Three-photon Rabi model with a Kerr term: can a converged truncation be trusted?

A doublet (σz = ±1, σ₊ = σ₋† = |↑⟩⟨↓|) couples to an untruncated oscillator a. In units of a's quantum,
H = a†a + σz + 0.0075a†²a² + 0.1(a³ + a†³)(σ₊ + σ₋).
Among the states that H connects to |2,↓⟩ (two quanta), the lowest level seems to settle when a few are kept. Is that plateau the sector's ground energy?

Bounds are rounded outwards (lower ones down, upper ones up). Gaps and percentages come from the printed numbers.

a³σ₊ annihilates |2,↓⟩, and a†³σ₊ and a†³σ₋ alternately generate |2,↓⟩, |5,↑⟩, |8,↓⟩, |11,↑⟩, |14,↓⟩, …. In this chain d(n) = ⟨n|H|n⟩ and β(n) = ⟨n−1|H|n⟩², counting sites from 0.
|6j+2,↓⟩: d(2j) = (6j+2) − 1 + 0.0075(6j+2)(6j+1) = 0.27j² + 6.135j + 1.015, β(2j) = 0.01(6j+2)(6j+1)(6j).
|6j+5,↑⟩: d(2j+1) = (6j+5) + 1 + 0.0075(6j+5)(6j+4) = 0.27j² + 6.405j + 6.15, β(2j+1) = 0.01(6j+5)(6j+4)(6j+3).
Thus d = 1.015, 6.15, 7.42, 12.825, 14.365, 20.04, 21.85, 27.795, … and β = 0, 0.6, 3.36, 9.9, 21.84, 40.8, 68.4, 106.26, ….

Cut after sites 1, 2, 3, 4, 6 and 8, the chain gives the upper bounds 0.9006991, 0.8886033, 0.8866389, 0.8862712, 0.8861638 and 0.8861542.

Further along, a flat wave of alternating sign has about this energy:
n | (d(n) + d(n+1))/2 | β(n+1) | β(n+2) | mean d minus both √β
2 | 10.1225 | 9.9 | 21.84 | 2.30
4 | 17.2025 | 40.8 | 68.4 | 2.54
10 | 41.6825 | 392.7 | 506.16 | −0.632
20 | 93.2825 | 2620.8 | 3006.96 | −12.7
40 | 236.9825 | 19065 | 20482.56 | −44.2
100 | 992.0825 | 280941.6 | 289341.36 | −75.9
200 | 3330.5825 | 2203482.6 | 2236479.36 | 351
400 | 12057.5825 | 17453364.6 | 17584155.36 | 3687

For any weight q > 0, a link can lower the energy by at most qψ(n)² + (β/q)ψ(n−1)², by a completed square. So H ≥ diag R, with R(n) = d(n) − q(n) − β(n+1)/q(n+1) and q(0) = 0. The weights q(2j) = 0.00625(6j+2)(6j+1) and q(2j+1) = 0.00625(6j+5)(6j+4) give, for n ≥ 1,
R(2j) = 0.27j² + 6.135j + 1.015 − 0.00625(6j+2)(6j+1) − 1.6(6j+3) = 0.045j² − 3.5775j − 3.7975,
R(2j+1) = 0.27j² + 6.405j + 6.15 − 0.00625(6j+5)(6j+4) − 1.6(6j+6) = 0.045j² − 3.5325j − 3.575.
So the lowest energy is E ≥ R(80) = −74.8975.

Now keep up to 121 sites exact. Positive Schur pivots on those sites prove each lower bound. With S = d(0) − E ≈ 74.0:
last site kept | lower (pivots) | upper (chain cut there) | gap/S | time
15 | −74.9 (tail) | 0.9 | 1.0 | 6 ms
29 | −74.9 (tail) | −10.3 | 0.87 | 9 ms
48 | −74.9 (tail) | −35.3 | 0.54 | 10 ms
70 | −74.9 (tail) | −59.4 | 0.21 | 10 ms
94 | −73.28 | −71.73 | 0.021 | 10 ms
120 | −72.94162 | −72.94103 | 8.0e-6 | 20 ms
(tail): set by the least R further out.

So the plateau is misleading: E lies at least 73.82 below 0.8861542. The last trial state peaks on site 82, |248,↓⟩, with ⟨a†a⟩ ≈ 248 and ⟨σz⟩ ≈ −0.001, where the chain cut after site 8 has ⟨a†a⟩ ≈ 2.10 and ⟨σz⟩ ≈ −0.946 (uncertified). The first bound is short by 2.6% of S.